A one-dimensional cluster A₃B with contact forces

The real line holds three bosons A of mass 2 and one particle B of mass 5. H = Σpᵢ²/2mᵢ + Σgᵢⱼδ(xᵢ − xⱼ) over six pairs (ħ = 1), where g(AA) = −3 and g(AB) = −1. Is A₃B stable, and where is the bottom E of its spectrum?

Decimal bounds, including those on the margin of stability, are rounded outwards (lower ones down, upper ones up). Percentages come from the printed bounds.

A pair of reduced mass μ has the cusp exp(−κ|x|), with κ = −μg: κ(AA) = 3 × 1 = 3 and κ(AB) = 1 × 10/7 = 10/7. So A₂ is bound at −½ × 3 × 3 = −9/2 and AB is bound at −½ × 10/7 × 1 = −5/7.

Hall–Post: the internal kinetic energy is the sum of the pairs' relative ones with weights (mᵢ + mⱼ)/11, and each weight divides that pair's energy. That gives E ≥ −3 × (9/2)/(4/11) − 3 × (5/7)/(7/11) = −15873/392 ≥ −40.4924.

Barta: E is at least the least Hψ/ψ of any positive ψ. The product ψ of the six cusps cancels every δ, and decays in each gap at the rate a = Σκ of the pairs spanning it. With vᵢ = −∂ᵢ ln ψ/mᵢ, the two orderings up to reflection have
ordering | a | v | Hψ/ψ = −Σ½mv² | probability
AAAB | 52/7, 62/7, 30/7 | −26/7, −5/7, 16/7, 6/7 | −676/49 − 25/49 − 256/49 − 90/49 = −1047/49 | 26/41
AABA | 52/7, 62/7, 52/7 | −26/7, −5/7, 2/7, 26/7 | −676/49 − 25/49 − 10/49 − 676/49 = −1387/49 | 15/41
The least value, in AABA, proves E ≥ −1387/49 ≥ −28.3062. The probabilities go as 1/Πa, and averaging gives E ≤ −6861/287 ≤ −23.9059.

The v need not be a gradient. Squaring ∂ᵢ + mᵢvᵢ proves E ≥ −max Σ½mv² whenever the separation speeds of two neighbours, before and after their exchange, add up to at least −2g: 6 for AA and 2 for AB. The optimum rounds to this, with v reversed and negated in mirror images.
ordering | v | Σ½mv²
AAAB | −3.98, −0.98, 2.02, 1.17 | 24.30345
AABA | −3.61, −0.61, 0.39, 3.24 | 24.28205
In AAAB, for instance, AA has 2 × 3 = 6 and AB has −0.85 + 2.85 = 2 with AABA. Hence E ≥ −24.30345.

For an upper bound, let the rate in a gap depend freely on the two groups that it separates: a = 7.4 for A–A₂B, 5.3 for B–A₃ and 9.2 for A₂–AB.
ordering | probability | v | Σ½mv² | contacts Σga
AAAB | 0.5827 | −3.7, −0.9, 1.95, 1.06 | 21.11 | −22.2 − 27.6 − 5.3 = −55.1
AABA | 0.4173 | −3.7, −0.9, 0.36, 3.7 | 28.51 | −22.2 − 9.2 − 7.4 = −38.8
The unrounded entries give E ≤ −24.0969, and sums of 3, 8 and 24 such functions, with identical particles told apart and then symmetrized, give −24.1444, −24.1863 and −24.1958 (1.1 s).

Against E ≤ −24.1958, relative gaps are 67% for Hall–Post, 17% for Barta and 0.40% for the unrounded v, whose bound is −24.2933 (8 ms). Uncertified, the optimum's multipliers (and the trial state) give probability 0.525 (0.554) to AAAB and 0.475 (0.446) to AABA, while ⟨δ⟩ is 4.27 (4.26) for AA and 3.39 (3.36) for AB.

The same bound on the fragments gives thresholds of −18 for B + A₃, at least −7.3050 for A + A₂B and −73/14 for A₂ + AB. So A₃B is stable, by at least 6.1958 and at most 6.2933, against B + A₃.